Intermediate Hamiltonians for a Klapisch-type model potential

In the continuum in three dimensions, H = −½∇² + V(r) in atomic units, with V(r) = −(1 + 4e^(−4r) + 10r e^(−2r))/r. Bound the lowest level E with ℓ = 2 and with ℓ = 3, by splitting off a solvable Coulomb Hamiltonian H₀ and projecting the rest on N functions. Errors, in brackets, are relative to the binding energy.

Bounds are rounded outwards (lower ones down, upper ones up), and the Sturmians' κ and Z in the safe direction. Errors come from the printed numbers.

Write H = H₀ + W with W > 0. By Cauchy–Schwarz, W ≥ Σ|i⟩(B⁻¹)ᵢⱼ⟨j| for any N functions, where Bᵢⱼ = ⟨i|1/W|j⟩. Bazley takes H₀'s lowest eigenstates, so the levels are bounded below by those of an N×N matrix, but capped at the first level of H₀ that is left out. Ritz's upper bound uses ⟨i|W|j⟩ in place of B⁻¹. Integrals and eigenvalues are enclosed in interval arithmetic, and errors are measured from the middle of a validated node count's interval. The tables give that matrix's lowest eigenvalue, the cap, and the resulting bounds.

For ℓ = 2, −0.05644917 < E < −0.05644916, and the next level is between −0.03177 and −0.03176. The base potential −5/r leaves W = 4/r − 10e^(−2r) − 4e^(−4r)/r. H₀'s levels begin −25/18, −25/32 and −0.5, and its first two reduced radial functions are r³e^(−5r/3) and (1 − 5r/12)r³e^(−5r/4). In the first, ⟨1/W⟩ ≈ 0.583931, whose inverse 1.71253 replaces ⟨W⟩ ≈ 1.83009. For N = 2, with normalized functions, B ≈ [[0.5839307, −0.1438841], [−0.1438841, 1.068294]] and B⁻¹ ≈ [[1.77132, 0.238571], [0.238571, 0.968204]].
N | matrix's lowest | cap | lower | Ritz | lower, next level
1 | 0.3236 | −25/32 | −0.782 (1290%) | 0.442 (883%) | −0.782 (2360%)
2 | 0.02688 | −0.5 | −0.500 (786%) | 0.051 (190%) | −0.500 (1470%)
3 | −0.03947 | −25/72 | −0.348 (516%) | −0.0344 (39%) | −0.348 (996%)
4 | −0.05388 | −25/98 | −0.256 (354%) | −0.0529 (6.3%) | −0.256 (706%)
6 | −0.05644392 | −25/162 | −0.1544 (174%) | −0.0564391 (0.018%) | −0.155 (388%)
The cap sets the lower bound on E at N = 1, 2, 3, 4 and 6.

Bound Coulomb states are not complete, but the Sturmians Sₙ, which are r³ e^(−κr) times Laguerre polynomials orthonormal in the weight 1/r, are. With a base −Z/r, they make H₀ + ½κ² diagonal, with entries κ(n + 3) − Z for n = 0, 1, …. Projecting W on Sₙ/r then proves E ≥ −½κ² if that diagonal plus B⁻¹ is positive, and no omitted entry is negative. Any Z ≥ 5 keeps W positive, and Z is taken about as large as the omitted entries allow. The Ritz column uses its own κ, at which −½κ² is its result. For N = 1, κ = 1.25 and Z = 5 give the entries −1.25 and 0, and B⁻¹ ≈ 3.52111 lifts the first to 2.3. For N = 2, κ = 1 and Z = 5 give the entries −2, −1 and 0. Then B ≈ [[0.2690089, 0.02145463], [0.02145463, 0.2798845]], and the sum [[1.74022, −0.286707], [−0.286707, 2.59488]] has determinant 4.4.
N | κ | Z | lower | Sturmian Ritz | time
1 | 1.25 | 5 | −0.782 (1290%) | −0.05618 (0.48%) | 0.1 s
2 | 1 | 5 | −0.500 (786%) | −0.05621 (0.42%) | 0.3 s
3 | 0.834 | 5 | −0.348 (516%) | −0.05625 (0.35%) | 0.7 s
4 | 0.715 | 5 | −0.256 (354%) | −0.05628 (0.30%) | 0.7 s
6 | 0.556 | 5 | −0.1546 (174%) | −0.05634 (0.19%) | 1.0 s
From below, these Sturmians don't beat the best result with six bound states.

For ℓ = 3, −0.031255411 < E < −0.031255410, and the next level is between −0.02001 and −0.02000. With the base −5/r, H₀'s levels begin −25/32, −0.5 and −25/72, and its first two reduced radial functions are r⁴e^(−5r/4) and (1 − r/4)r⁴e^(−r). In the first, ⟨1/W⟩ ≈ 0.915335, whose inverse 1.09250 replaces ⟨W⟩ ≈ 1.19899. For N = 2, with normalized functions, B ≈ [[0.915335, −0.256173], [−0.256173, 1.58202]] and B⁻¹ ≈ [[1.14436, 0.185303], [0.185303, 0.662109]].
N | matrix's lowest | cap | lower | Ritz | lower, next level
1 | 0.3112 | −0.5 | −0.500 (1500%) | 0.418 (1440%) | −0.500 (2400%)
2 | 0.05181 | −25/72 | −0.348 (1010%) | 0.073 (334%) | −0.348 (1640%)
3 | −0.00858 | −25/98 | −0.256 (719%) | −0.0033 (89%) | −0.256 (1180%)
4 | −0.02546 | −25/128 | −0.196 (527%) | −0.0240 (23%) | −0.196 (880%)
6 | −0.031116 | −1/8 | −0.1250 (300%) | −0.03105 (0.66%) | −0.125 (525%)
The cap sets the lower bound on E at N = 1, 2, 3, 4 and 6.

With Sturmians, the entries are κ(n + 4) − Z. For N = 1, κ = 1 and Z = 5 give the entries −1 and 0, and B⁻¹ ≈ 3.91317 lifts the first to 2.9. For N = 2, κ = 0.834 and Z = 5 give the entries −1.664, −0.83 and 0.004. Then B ≈ [[0.2527574, 0.003934291], [0.003934291, 0.2562765]], and the sum [[2.29331, −0.0607516], [−0.0607516, 3.07297]] has determinant 7.0.
N | κ | Z | lower | Sturmian Ritz | time
1 | 1 | 5 | −0.500 (1500%) | −0.03125510 (0.00099%) | 90 ms
2 | 0.834 | 5 | −0.348 (1010%) | −0.03125512 (0.00093%) | 0.3 s
3 | 0.715 | 5 | −0.256 (719%) | −0.03125512 (0.00093%) | 0.5 s
4 | 0.625 | 5 | −0.196 (527%) | −0.03125515 (0.00083%) | 0.7 s
6 | 0.5 | 5 | −0.1250 (300%) | −0.03125519 (0.00071%) | 1.3 s
From below, these Sturmians don't beat the best result with six bound states.